The quantum defect of the 1s nd series around a charge 6 with an inner particle of mass 2 and charge −1

In atomic units and in the continuum, with a fixed centre, H = p₁²/4 + p₂²/2 − 6/r₁ − 6/r₂ + 1/r₁₂. Write its levels with L = 2 and even parity as −36 + εₙ, for n = 3, 4, …, and bound εₙ.

Final and intermediate bounds are rounded outwards (lower ones down, upper ones up), with their coefficients rounded in the safe direction. Gaps come from the printed bounds.

1. Projection. Let P put particle 1 in e^(−12r), at −36. States orthogonal to P lie above −9 − 18 = −27 even without repulsion. As ⟨r₁²⟩ = 1/48 ≤ 0.145², Pr₁₂P ≤ √(r² + 0.145²)P, with r = r₂. By Cauchy–Schwarz 1/r₁₂ ≥ P(Pr₁₂P)⁻¹P, so the εₙ lie above the d levels of V = −6/r + 1/√(r² + 0.145²).

2. Tangents. With y = r/0.145, the repulsion is 0.145f(y)/r², where f = y²/√(1 + y²). Its slope y(y² + 2)/(1 + y²)^(3/2) rises until y = √2 and then stays above 1, so f lies above its tangents of slope at most 1, whose coefficients are rounded down here. Each gives a Coulomb potential with a 1/r² term, which is solved by lowering ℓ and n by some δ. The rows include the best of six tangents tried.
At y = 8/15, the line 0.836y − 0.196 gives V ≥ −5.164/r − 0.0285/r², δ = 2.5 − √(2.5² − 0.057) ≤ 0.0115 and ε₃ ≥ −5.164²/(2·2.9885²) ≥ −1.4930.
At y = 3/4, the line 0.984y − 0.288 gives V ≥ −5.016/r − 0.0418/r², δ = 2.5 − √(2.5² − 0.0836) ≤ 0.0168 and ε₃ ≥ −5.016²/(2·2.9832²) ≥ −1.4136.
At y² = (√5 − 1)/2, the line y − 0.301 gives V ≥ −5/r − 0.0437/r², δ = 2.5 − √(2.5² − 0.0874) ≤ 0.0176 and ε₃ ≥ −5²/(2·2.9824²) ≥ −1.4054.

3. Trial states. The cloud of e^(−12r) has the potential 1/r − (12 + 1/r)e^(−24r) < 1/r. So outer orbitals of charge 5 give εₙ ≤ −25/(2n²), by min–max. In particular ε₃ ≤ −25/18 ≤ −1.3888.

Result: −1.4054 ≤ ε₃ ≤ −1.3888. Relative to the fully screened binding energy, 25/18, the gaps are 7.5% (slope 0.836), 1.8% (slope 0.984) and 1.2% (slope 1). Higher up, with the best of these lines each time:
−0.7882 ≤ −5²/(2·3.9824²) ≤ ε₄ ≤ −25/32 ≤ −0.7812
−0.5036 ≤ −5²/(2·4.9824²) ≤ ε₅ ≤ −1/2 = −0.5
−0.2564 ≤ −5²/(2·6.9824²) ≤ ε₇ ≤ −25/98 ≤ −0.2551
−0.031306 ≤ −5²/(2·19.9824²) ≤ ε₂₀ ≤ −1/32 = −0.03125
Every member's quantum defect lies between 0 and 0.0176.

Second case. With a fixed centre, H = p₁²/4 + p₂²/2 − 8/r₁ − 8/r₂ + 1/r₁₂. Write its levels with L = 2 and even parity as −64 + εₙ, for n = 3, 4, …, and bound εₙ.

1. Projection. Let P put particle 1 in e^(−16r), at −64. States orthogonal to P lie above −16 − 32 = −48 even without repulsion. As ⟨r₁²⟩ = 3/256 ≤ 0.109², Pr₁₂P ≤ √(r² + 0.109²)P, with r = r₂. By Cauchy–Schwarz 1/r₁₂ ≥ P(Pr₁₂P)⁻¹P, so the εₙ lie above the d levels of V = −8/r + 1/√(r² + 0.109²).

2. Tangents. With y = r/0.109, the repulsion is 0.109f(y)/r², where f = y²/√(1 + y²).
At y = 8/15, the line 0.836y − 0.196 gives V ≥ −7.164/r − 0.0214/r², δ = 2.5 − √(2.5² − 0.0428) ≤ 0.00858 and ε₃ ≥ −7.164²/(2·2.99142²) ≥ −2.8677.
At y = 3/4, the line 0.984y − 0.288 gives V ≥ −7.016/r − 0.0314/r², δ = 2.5 − √(2.5² − 0.0628) ≤ 0.0126 and ε₃ ≥ −7.016²/(2·2.9874²) ≥ −2.7578.
At y² = (√5 − 1)/2, the line y − 0.301 gives V ≥ −7/r − 0.0329/r², δ = 2.5 − √(2.5² − 0.0658) ≤ 0.0132 and ε₃ ≥ −7²/(2·2.9868²) ≥ −2.7464.

3. Trial states. The cloud of e^(−16r) has the potential 1/r − (16 + 1/r)e^(−32r) < 1/r. So outer orbitals of charge 7 give εₙ ≤ −49/(2n²), by min–max. In particular ε₃ ≤ −49/18 ≤ −2.7222.

Result: −2.7464 ≤ ε₃ ≤ −2.7222. Relative to the fully screened binding energy, 49/18, the gaps are 5.3% (slope 0.836), 1.3% (slope 0.984) and 0.89% (slope 1). Higher up, with the best of these lines each time:
−1.542 ≤ −7²/(2·3.9868²) ≤ ε₄ ≤ −49/32 ≤ −1.531
−0.9852 ≤ −7²/(2·4.9868²) ≤ ε₅ ≤ −49/50 = −0.98
−0.5019 ≤ −7²/(2·6.9868²) ≤ ε₇ ≤ −1/2 = −0.5
−0.061331 ≤ −7²/(2·19.9868²) ≤ ε₂₀ ≤ −49/800 = −0.06125
Every member's quantum defect lies between 0 and 0.0132.

Third case. With a fixed centre, H = p₁²/4 + p₂²/2 − 12/r₁ − 12/r₂ + 1/r₁₂. Write its levels with L = 2 and even parity as −144 + εₙ, for n = 3, 4, …, and bound εₙ.

1. Projection. Let P put particle 1 in e^(−24r), at −144. States orthogonal to P lie above −36 − 72 = −108 even without repulsion. As ⟨r₁²⟩ = 1/192 ≤ 0.0722², Pr₁₂P ≤ √(r² + 0.0722²)P, with r = r₂. By Cauchy–Schwarz 1/r₁₂ ≥ P(Pr₁₂P)⁻¹P, so the εₙ lie above the d levels of V = −12/r + 1/√(r² + 0.0722²).

2. Tangents. With y = r/0.0722, the repulsion is 0.0722f(y)/r², where f = y²/√(1 + y²).
At y = 8/15, the line 0.836y − 0.196 gives V ≥ −11.164/r − 0.0142/r², δ = 2.5 − √(2.5² − 0.0284) ≤ 0.00569 and ε₃ ≥ −11.164²/(2·2.99431²) ≥ −6.9506.
At y = 3/4, the line 0.984y − 0.288 gives V ≥ −11.016/r − 0.0208/r², δ = 2.5 − √(2.5² − 0.0416) ≤ 0.00834 and ε₃ ≥ −11.016²/(2·2.99166²) ≥ −6.7795.
At y² = (√5 − 1)/2, the line y − 0.301 gives V ≥ −11/r − 0.0218/r², δ = 2.5 − √(2.5² − 0.0436) ≤ 0.00874 and ε₃ ≥ −11²/(2·2.99126²) ≥ −6.7616.

3. Trial states. The cloud of e^(−24r) has the potential 1/r − (24 + 1/r)e^(−48r) < 1/r. So outer orbitals of charge 11 give εₙ ≤ −121/(2n²), by min–max. In particular ε₃ ≤ −121/18 ≤ −6.7222.

Result: −6.7616 ≤ ε₃ ≤ −6.7222. Relative to the fully screened binding energy, 121/18, the gaps are 3.4% (slope 0.836), 0.85% (slope 0.984) and 0.59% (slope 1). Higher up, with the best of these lines each time:
−3.798 ≤ −11²/(2·3.99126²) ≤ ε₄ ≤ −121/32 ≤ −3.781
−2.4285 ≤ −11²/(2·4.99126²) ≤ ε₅ ≤ −121/50 = −2.42
−1.2378 ≤ −11²/(2·6.99126²) ≤ ε₇ ≤ −121/98 ≤ −1.2346
−0.15139 ≤ −11²/(2·19.99126²) ≤ ε₂₀ ≤ −121/800 = −0.15125
Every member's quantum defect lies between 0 and 0.00874.